A rotating quantum dot: 5 electrons (4 up, 1 down) with angular momentum 14 at coupling 1/4

In the 2D continuum and in oscillator units, 5 electrons (4 up, 1 down) have H = Σ (pᵢ² + rᵢ²)/2 + Σ 1/(4rᵢⱼ), with ten pairs. Bound the lowest energy E with total angular momentum 14.

Final and intermediate bounds are rounded outwards (lower ones down, upper ones up), with their coefficients rounded in the safe direction. Gaps come from the printed bounds.

1. No repulsion. Angular momentum 14 takes at least 14 quanta, so E ≥ 14 + 5 = 19.

2. A tangent. 1/r is convex in r², so 1/r ≥ 3/(2d) − r²/(2d³) for any d > 0, which leaves a solvable oscillator. The sum of rᵢⱼ² is the particle number times the sum of squared distances from the centre of mass, so only the relative modes soften, to a frequency Ω. Here Ω² = 1 − 1.25/d³ and the constant is 3.75/d. The 14 quanta cost 1 each in the centre of mass and Ω < 1 otherwise, so with zero-point motion the oscillators give at least 1 + 18Ω. At and near the optimized d:
d = 2.7: Ω = √(1 − 1.25/2.7³) ≥ 0.9677 and E ≥ 1 + 18·0.9677 + 3.75/2.7 ≥ 19.8074
d = 3: Ω = √(1 − 1.25/3³) ≥ 0.9765 and E ≥ 1 + 18·0.9765 + 3.75/3 = 19.827
d = 3.8: Ω = √(1 − 1.25/3.8³) ≥ 0.9885 and E ≥ 1 + 18·0.9885 + 3.75/3.8 ≥ 19.7798

3. The hyperradius. With ρ² = Σ rᵢⱼ²/5, convexity bounds the repulsion by g/ρ, where g = (1/4)·10^(3/2)/√5 ≥ 3.5355. States with exactly 14 quanta have densities ρʲexp(−ρ²) with j ≤ 35, so ⟨ρ⟩ ≤ Γ(37/2)/Γ(18) ≤ 4.2133, and the others lie at least 2 higher. By Bazley's projection, E ≥ 19 + min(3.5355/4.2133, 2) ≥ 19.8391.

4. A determinant. Fill the unit oscillator's orbitals, labelled by right and left circular quanta: (2,0) (3,0) (4,0) (5,0) for spin up; (0,0) for spin down. The pair distribution follows from the form factors ⟨a|e^(ik·r)|b⟩, quoted without e^(−x/2), where x = k²/2. Each mode contributes the Laguerre polynomial Lₙ(y) on the diagonal, and the squared modulus (m!/n!)y^(n−m)[Lₘ^(n−m)(y)]² between m < n quanta, with y = x/2. The squared form factors between different orbitals are 3x/2 − 3x²/2 + x³/2 − x⁴/16 + x⁵/384 for (2,0)(3,0); 3x²/4 − x³/2 + 11x⁴/96 − x⁵/96 + x⁶/3072 for (2,0)(4,0); 5x³/24 − 5x⁴/48 + 7x⁵/384 − x⁶/768 + x⁷/30720 for (2,0)(5,0); 2x − 3x² + 13x³/8 − 19x⁴/48 + 3x⁵/64 − x⁶/384 + x⁷/18432 for (3,0)(4,0); 5x²/4 − 5x³/4 + 15x⁴/32 − x⁵/12 + 23x⁶/3072 − x⁷/3072 + x⁸/184320 for (3,0)(5,0); 5x/2 − 5x² + 15x³/4 − 65x⁴/48 + 101x⁵/384 − 11x⁶/384 + x⁷/576 − x⁸/18432 + x⁹/1474560 for (4,0)(5,0).
The diagonal form factors sum to 5 − 7x + 5x²/2 − 5x³/16 + x⁴/64 − x⁵/3840, whose square is 25 − 70x + 74x² − 305x³/8 + 345x⁴/32 − 685x⁵/384 + 689x⁶/3840 − 17x⁷/1536 + 5x⁸/12288 − x⁹/122880 + x¹⁰/14745600.
Exchange removes the sum of all squared moduli, 4 − 2x + 7x²/2 − 31x³/12 + 13x⁴/12 − 253x⁵/960 + 5x⁶/128 − 9x⁷/2560 + 23x⁸/122880 − x⁹/184320 + x¹⁰/14745600 (spin up) and 1 (spin down).
Halving the rest, Σ⟨e^(ik·rᵢⱼ)⟩ = (10 − 34x + 141x²/4 − 853x³/48 + 931x⁴/192 − 973x⁵/1280 + 539x⁶/7680 − 29x⁷/7680 + 9x⁸/81920 − x⁹/737280)e^(−x). By Fourier transformation, xʲe^(−x) adds to ⟨rˢ⟩ the Gaussian's value times (−s/2)(1 − s/2)…(j − 1 − s/2).
In Σ⟨1/rᵢⱼ⟩ the powers of x count as 1, 1/2, 3/4, 15/8, … times √(π/2), which gives (10 − 17 + 423/16 − 4265/128 + 32585/1024 − 183897/8192 + 373527/32768 − 261261/65536 + 3648645/4194304 − 765765/8388608)·√(π/2) ≤ 4.6139.
Its centre of mass isn't in the ground state, so the determinant is kept whole, with the oscillator energy 19, half of it kinetic.

5. The upper bound. Stretching that state by t gives ⟨H⟩ ≤ 19/(2t²) + 19t²/2 + 1.1535/t. At t = 1.015, E ≤ 20.1449.

Result: 19.8391 ≤ E ≤ 20.1449. Relative to the trial energy's rise above step 1, 1.1449, the gaps are 27.8% (tangent) and 26.7% (hyperradius).

The single tangent and the same determinant at other couplings, with gaps relative to the upper bound's rise above 19:
Coupling 0.05: 19.16647 ≤ 1 + 18·√(1 − 0.25/3³) + 0.75/3 ≤ E ≤ (19/2)(1.003² + 1/1.003²) + 0.230695/1.003 ≤ 19.23035, a gap of 27.7%
Coupling 0.15: 19.4982 ≤ 1 + 18·√(1 − 0.75/3³) + 2.25/3 ≤ E ≤ (19/2)(1.01² + 1/1.01²) + 0.692085/1.01 ≤ 19.6890, a gap of 27.7%
Coupling 0.375: 20.2393 ≤ 1 + 18·√(1 − 1.875/3.05³) + 5.625/3.05 ≤ E ≤ (19/2)(1.02² + 1/1.02²) + 1.7302125/1.02 ≤ 20.7112, a gap of 27.6%
Coupling 0.625: 21.0539 ≤ 1 + 18·√(1 − 3.125/3.1³) + 9.375/3.1 ≤ E ≤ (19/2)(1.04² + 1/1.04²) + 2.8836875/1.04 ≤ 21.8313, a gap of 27.5%
Coupling 1.25: 23.052 ≤ 1 + 18·√(1 − 6.25/3.2³) + 18.75/3.2 ≤ E ≤ (19/2)(1.07² + 1/1.07²) + 5.767375/1.07 ≤ 24.565, a gap of 27.2%

Second case. 5 electrons (3 up, 2 down) have H = Σ (pᵢ² + rᵢ²)/2 + Σ 1/(4rᵢⱼ), with ten pairs.

1. No repulsion. As in the last case.

2. A tangent. As in the last case.

3. The hyperradius. As in the last case.

4. A determinant. Fill the unit oscillator's orbitals, labelled by right and left circular quanta: (0,0) (1,0) (2,0) for spin up; (5,0) (6,0) for spin down. The squared form factors between different orbitals are x/2 for (0,0)(1,0); x²/8 for (0,0)(2,0); x − x²/2 + x³/16 for (1,0)(2,0); 3x − 15x²/2 + 115x³/16 − 55x⁴/16 + 89x⁵/96 − 0.15x⁶ + 23x⁷/1536 − 17x⁸/18432 + 5x⁹/147456 − x¹⁰/1474560 + x¹¹/176947200 for (5,0)(6,0).
The diagonal form factors sum to 5 − 7x + 13x²/4 − 5x³/8 + 5x⁴/96 − 7x⁵/3840 + x⁶/46080, whose square is 25 − 70x + 163x²/2 − 207x³/4 + 119x⁴/6 − 1847x⁵/384 + 17393x⁶/23040 − 89x⁷/1152 + 473x⁸/92160 − x⁹/4608 + 247x¹⁰/44236800 − 7x¹¹/88473600 + x¹²/2123366400.
Exchange removes the sum of all squared moduli, 3 + 3x²/4 − x³/8 + x⁴/64 (spin up) and 2 − 5x + 13x²/2 − 35x³/8 + 355x⁴/192 − 511x⁵/960 + 41x⁶/384 − 169x⁷/11520 + 11x⁸/8192 − 35x⁹/442368 + 7x¹⁰/2457600 − x¹¹/17694720 + x¹²/2123366400 (spin down).
Halving the rest, Σ⟨e^(ik·rᵢⱼ)⟩ = (10 − 65x/2 + 297x²/8 − 189x³/8 + 575x⁴/64 − 8213x⁵/3840 + 14933x⁶/46080 − 721x⁷/23040 + 1397x⁸/737280 − 61x⁹/884736 + 121x¹⁰/88473600 − x¹¹/88473600)e^(−x).
In Σ⟨1/rᵢⱼ⟩ the powers of x count as 1, 1/2, 3/4, 15/8, … times √(π/2), which gives (10 − 65/4 + 891/32 − 2835/64 + 60375/1024 − 517419/8192 + 3449523/65536 − 2165163/65536 + 62927865/4194304 − 77852775/16777216 + 117366249/134217728 − 20369349/268435456)·√(π/2) ≤ 4.8309.
Its centre of mass isn't in the ground state, so the determinant is kept whole, with the oscillator energy 19, half of it kinetic.

5. The upper bound. Stretching that state by t gives ⟨H⟩ ≤ 19/(2t²) + 19t²/2 + 1.2078/t. At t = 1.016, E ≤ 20.1984.

Result: 19.8391 ≤ E ≤ 20.1984. Relative to the trial energy's rise above step 1, 1.1984, the gaps are 31.0% (tangent) and 30.0% (hyperradius).

The single tangent and the same determinant at other couplings, with gaps relative to the upper bound's rise above 19:
Coupling 0.05: 19.16647 ≤ 1 + 18·√(1 − 0.25/3³) + 0.75/3 ≤ E ≤ (19/2)(1.003² + 1/1.003²) + 0.241545/1.003 ≤ 19.24117, a gap of 31.0%
Coupling 0.15: 19.4982 ≤ 1 + 18·√(1 − 0.75/3³) + 2.25/3 ≤ E ≤ (19/2)(1.01² + 1/1.01²) + 0.724635/1.01 ≤ 19.7213, a gap of 30.9%
Coupling 0.375: 20.2393 ≤ 1 + 18·√(1 − 1.875/3.05³) + 5.625/3.05 ≤ E ≤ (19/2)(1.024² + 1/1.024²) + 1.8115875/1.024 ≤ 20.7906, a gap of 30.8%
Coupling 0.625: 21.0539 ≤ 1 + 18·√(1 − 3.125/3.1³) + 9.375/3.1 ≤ E ≤ (19/2)(1.04² + 1/1.04²) + 3.0193125/1.04 ≤ 21.9617, a gap of 30.7%
Coupling 1.25: 23.052 ≤ 1 + 18·√(1 − 6.25/3.2³) + 18.75/3.2 ≤ E ≤ (19/2)(1.08² + 1/1.08²) + 6.038625/1.08 ≤ 24.817, a gap of 30.3%

Those upper bounds use this case's own determinant. H doesn't involve spin, so every level of the more polarized first case also occurs here, and its upper bounds carry over. At coupling 1/4 that improves 20.1984 to E ≤ 20.1449.